The order of the low levels of HeH₃³⁺ (tall pyramid, R = 1.5 bohr)

Two electrons move in the continuum around fixed nuclei: H(1), H(2) and H(3) form an equilateral triangle of side R, and He is 3R/2 from each of them, where R = 1.5. In atomic units Ĥ = h₁ + h₂ + 1/r₁₂, with h = −∇²/2 − 2/r_He − 1/r_H(1) − 1/r_H(2) − 1/r_H(3). Energies omit the nuclear repulsion, 3·1/1.5 + 3·2/2.25 ≈ 4.667. The point group is C3v, with He at (0, 0, 1.25), H(1) at (0.87, 0, −0.83), H(2) at (−0.43, 0.75, −0.83) and H(3) at (−0.43, −0.75, −0.83). Levels are numbered 1¹A₁, 2¹A₁, … in each sector. How much of their order can be proved?

Bounds are rounded outwards (lower ones down, upper ones up). Gaps come from the printed numbers.

The states of h below −0.66 are counted by the eigenvalues above 1 of its Birman–Schwinger kernel. Expanding that in 2024 Sturmians, with a bound on the rest, shows that eigenvalue number 28 is at most 0.962, so there are only 27: 10×a₁ + 8×e + a₂. Gaussian orbitals |i⟩ approximate those, and 4×a₁ + 2×e more allow for correlation. Bounds on their residuals prove h ≥ Σ eᵢ|i⟩⟨i| − 0.66(1 − P), where P projects on all 35. These are the main ones used below, with their radius about the centre of charge, their mean inverse distance from each kind of centre (which shows where they sit) and their e:

orbital | √⟨r²⟩ | ⟨1/r_He⟩ | ⟨1/r_H(1)⟩ | e
1a₁ | 1.36 | 1.73 | 0.55 | −3.420
2a₁ | 1.45 | 0.82 | 0.90 | −2.849
1e | 1.77 | 0.49 | 0.75 | −2.031
3a₁ | 2.15 | 0.61 | 0.58 | −1.557
4a₁ | 2.7 | 0.53 | 0.41 | −1.431
2e | 2.3 | 0.58 | 0.48 | −1.399

Without repulsion a configuration has its bare energy, the sum of its e. A state with an electron outside P is only known to lie above −3.420 − 0.66 = −4.080, a ceiling on every bound from these orbitals. Bazley's projection restores part of the repulsion: by Cauchy–Schwarz, 1/r₁₂ is at least the operator that is (Q r₁₂ Q)⁻¹ on a set Q of configurations and 0 elsewhere, so that replacement lowers every level. Here Q holds all 1225 products, and the true Ĥ in the same space gives upper bounds (46 s). Each gap is relative to the level's distance below the one-electron ion at −3.419.

level | leading configuration (uncertified) | its bare energy | lower | upper | gap
1¹A₁ | (1a₁)² 75% | −3.420 − 3.420 = −6.840 | −6.052 | −6.021 | 1.2%
1³A₁ | 1a₁ 2a₁ 99% | −3.420 − 2.849 = −6.269 | −5.798 | −5.791 | 0.30%
2¹A₁ | 1a₁ 2a₁ 73% | −3.420 − 2.849 = −6.269 | −5.453 | −5.373 | 4.1%
3¹A₁ | (2a₁)² 92% | −2.849 − 2.849 = −5.698 | −5.021 | −4.979 | 2.7%
1³E | 1a₁ 1e 98% | −3.420 − 2.031 = −5.451 | −4.996 | −4.980 | 1.0%
1¹E | 1a₁ 1e 93% | −3.420 − 2.031 = −5.451 | −4.956 | −4.930 | 1.7%
2³A₁ | 1a₁ 3a₁ 86% | −3.420 − 1.557 = −4.977 | −4.544 | −4.532 | 1.1%
4¹A₁ | 1a₁ 3a₁ 51% | −3.420 − 1.557 = −4.977 | −4.486 | −4.462 | 2.3%
3³A₁ | 1a₁ 4a₁ 90% | −3.420 − 1.431 = −4.851 | −4.456 | −4.446 | 0.97%
2³E | 2a₁ 1e 68% | −2.849 − 2.031 = −4.880 | −4.415 | −4.397 | 1.8%
5¹A₁ | 1a₁ 4a₁ 56% | −3.420 − 1.431 = −4.851 | −4.414 | −4.383 | 3.2%
2¹E | 1a₁ 2e 61% | −3.420 − 1.399 = −4.819 | −4.373 | −4.345 | 3.0%
3³E | 1a₁ 2e 64% | −3.420 − 1.399 = −4.819 | −4.342 | −4.322 | 2.2%

The same calculation puts every other level at −4.261 or above, so exactly 5·1 + 2·2 + 3·3 + 3·6 = 36 states lie lower, counting each level's spin and spatial degeneracy. The proved order is 1¹A₁ < 1³A₁ < 2¹A₁ < {3¹A₁, 1³E} < 1¹E < 2³A₁ < 4¹A₁ < 3³A₁ < {2³E, 5¹A₁} < 2¹E < 3³E, with overlapping enclosures in braces. Repulsion puts 3³A₁ below 2³E, although 1a₁ 4a₁ starts 0.029 above 2a₁ 1e.

Separate Temple–Lehmann bounds with correlated Gaussians narrow 1¹A₁ to [−6.02538, −6.025218], 1³A₁ to [−5.7919135, −5.7918788], 2¹A₁ to [−5.38392, −5.38354], 3¹A₁ to [−4.98633, −4.98548] and 1³E to [−4.983715, −4.982947]. That sharpens the order to 1¹A₁ < 1³A₁ < 2¹A₁ < 3¹A₁ < 1³E < 1¹E < 2³A₁ < 4¹A₁ < 3³A₁ < {2³E, 5¹A₁} < 2¹E < 3³E.

Where one configuration makes up at least half of both a triplet and a singlet of the same symmetry, the best of these enclosures test Hund's rule. The means are those of the pure configuration in each spin:

configuration | levels | ⟨r₁₂⟩ | ⟨1/r₁₂⟩ | singlet − triplet | lower level
1a₁ 2a₁ | 1³A₁, 2¹A₁ | 2.28, 1.70 | 0.489, 0.853 | [0.4079588, 0.4083735] | triplet
1a₁ 1e | 1³E, 1¹E | 2.33, 2.14 | 0.488, 0.580 | [0.026947, 0.053715] | triplet
1a₁ 3a₁ | 2³A₁, 4¹A₁ | 2.52, 2.42 | 0.492, 0.620 | [0.046, 0.082] | triplet
1a₁ 4a₁ | 3³A₁, 5¹A₁ | 2.70, 2.65 | 0.428, 0.500 | [0.032, 0.073] | triplet
1a₁ 2e | 3³E, 2¹E | 2.37, 2.27 | 0.505, 0.586 | [−0.051, −0.003] | singlet